The vertical singlet–triplet gap of bromomethane, by partitioning

Bromomethane, H₃CBr, has C–Br in that order along the threefold axis z, and one H in the yz plane. It has C–H = 1.10 Å, C–Br = 1.95 Å and ∠HCBr = 108°. Ĥ is the Coulomb Hamiltonian of 12 electrons (32 more are frozen) in 9 orbitals: 9a₁² 5e⁴ 10a₁² 6e⁴ of Hartree–Fock (RHF) in cc-pVDZ, and the lowest 3 of the 4 virtual combinations closest to the STO-3G space. Its rounded integrals define a finite-basis problem, not the continuum one. Energies are in mEh, with totals counted from E(RHF) = −2612.000 Eh. The Fock levels are 9a₁ −894 (41% on Br), 5e −606 (52% on C), 10a₁ −501 (60% on Br), 6e −398 (94% on Br), 11a₁ 284 (57% on C) and 7e 601 (53% on H). Percentages are uncertified weights of orbitals on sets of like atoms and, below, of vectors in excitations i → a of the RHF determinant (only the largest are listed). The active orbitals are then relaxed to minimize the mean energy of the two states below (CASSCF), and keep their names.

Bound G = E(triplet) − E(singlet) between the lowest states of each spin in these orbitals (labels in Cs), from growing sets of perturbatively selected configurations. Bounds are rounded outwards. Widths are taken from the printed bounds; other table entries, intermediate steps and diagnostics use unrounded values.

As an exception, the bounds on G come from the printed bounds on the two energies. The Ritz bound U is rounded up.

Each set starts from the heaviest configuration in its spin's lowest state, as found by an untimed diagonalization. The kept configurations give a Ritz bound U, with residual r. Replacing Ĥ's block among the others by anything smaller gives a lower bound, as a small Schur complement. Two choices are a flat floor q, and a scaled diagonal U + κ(D − U), with D each configuration's mean energy. The best q and κ are found from that whole block, and proved by Cholesky factorizations. For small r, the scaled bound is usually about U − e₂/κ, where e₂ = Σr²/(D − U) is the second-order correction.

The singlet (1292 ¹A′ states) starts from RHF's occupations. Its largest second-order terms are 20.9 (5e² → 7e²), 12.2 (10a₁² → 11a₁²) and 8.00 (5e 10a₁ → 11a₁ 7e). With a residual norm of 272.10 and q = 220, the flat bound is 111.13 − √(108.87² + 272.10²) ≈ −182.0.
kept | ms | U | ‖r‖ | q | flat bound | e₂ | κ | scaled bound | state that limits κ
1 | 1100 | 2.3 | 272 | 220 | −182.0 | 52.8 | 0.58 | −79.7 | 74% 6e → 11a₁
6 | 960 | −26.4 | 174 | 220 | −117.2 | 18.0 | 0.60 | −55.8 | 71% 6e → 11a₁
25 | 990 | −40.1 | 91.0 | 221 | −73.0 | 3.87 | 0.61 | −46.7 | 71% 6e → 11a₁
86 | 910 | −43.61 | 35.7 | 224 | −49.69 | 0.452 | 0.62 | −44.37 | 71% 6e → 11a₁
238 | 920 | −44.004 | 13.5 | 641 | −44.293 | 0.0569 | 0.66 | −44.094 | 12% 5e 10a₁ 6e³ → 11a₁ 7e⁴
581 | 2000 | −44.057 | 3.85 | 1365 | −44.070 | 0.00396 | 0.68 | −44.065 | 12% 5e 10a₁² 6e³ → 11a₁² 7e⁴
With 238 kept, the scaled bound is 0.033 under the uncertified −44.061, and the flat one 0.23.

The triplet (1692 ³A′ states) starts from 6e → 11a₁. Its largest second-order terms are 20.7 (5e² 6e → 11a₁ 7e²), 10.5 (5e 6e → 11a₁ 7e) and 10.4 (10a₁ 6e → 11a₁²). With a residual norm of 264.51 and q = 254, the flat bound is 243.02 − √(10.98² + 264.51²) ≈ −21.8.
kept | ms | U | ‖r‖ | q | flat bound | e₂ | κ | scaled bound | state that limits κ
1 | 2900 | 232.1 | 265 | 254 | −21.8 | 57.2 | 0.23 | 80.6 | 96% 10a₁ → 11a₁
8 | 2800 | 215.6 | 223 | 254 | −0.1 | 30.9 | 0.33 | 132.9 | 95% 10a₁ → 11a₁
28 | 2500 | 195.6 | 137 | 254 | 66.5 | 9.57 | 0.41 | 172.3 | 94% 10a₁ → 11a₁
112 | 2400 | 187.8 | 63.5 | 256 | 84.0 | 1.92 | 0.45 | 183.3 | 94% 10a₁ → 11a₁
301 | 2200 | 185.92 | 23.3 | 620 | 172.11 | 0.191 | 0.65 | 185.61 | 18% 10a₁ 6e³ → 11a₁ 7e³
767 | 4400 | 185.735 | 5.98 | 1263 | 185.698 | 0.0104 | 0.68 | 185.717 | 21% 10a₁ 6e³ → 11a₁ 7e³
With 301 kept, the scaled bound is 0.11 under the uncertified 185.724, and the flat one 14. Plain U − e₂ is no bound: with 28 kept it gives 186.03, above that 185.724. Ignoring the signs outside the kept 301, as Gershgorin's discs do, would cut κ from 0.65 to 0.07.

Factorizations show that no other symmetry of either spin in this space falls below its bound. Row by row, with the better lower bound, G lies in [78.3, 311.8], [159.3, 271.4], [212.4, 242.3], [226.91, 232.17], [229.614, 230.014] and [229.774, 229.800]. The last is [6.2524, 6.2532] eV, with a width of 0.011% of the uncertified |G| = 229.8 mEh. In this space the singlet is lower, as row 1 is the first to show.

Varying C–Br, with new orbitals and about 45% kept:
C–Br | singlet | energy | triplet | energy | G
1.70 Å | ¹A′, 98% RHF's occupations | [−5.036, −5.022] | ³A′, 95% 6e → 11a₁ | [283.629, 283.672] | [288.651, 288.708]
1.95 Å | ¹A′, 97% RHF's occupations | [−44.065, −44.057] | ³A′, 96% 6e → 11a₁ | [185.717, 185.735] | [229.774, 229.800]
2.60 Å | ¹A′, 89% RHF's occupations | [0.939, 0.941] | ³A′, 86% 6e → 11a₁ | [86.892, 86.893] | [85.951, 85.954]
3.10 Å | ¹A′, 74% RHF's occupations | [36.878, 36.879] | ³A′, 98% 10a₁ → 11a₁ | [67.946, 67.947] | [31.067, 31.069]

So G falls at each step from 1.70 Å to 3.10 Å.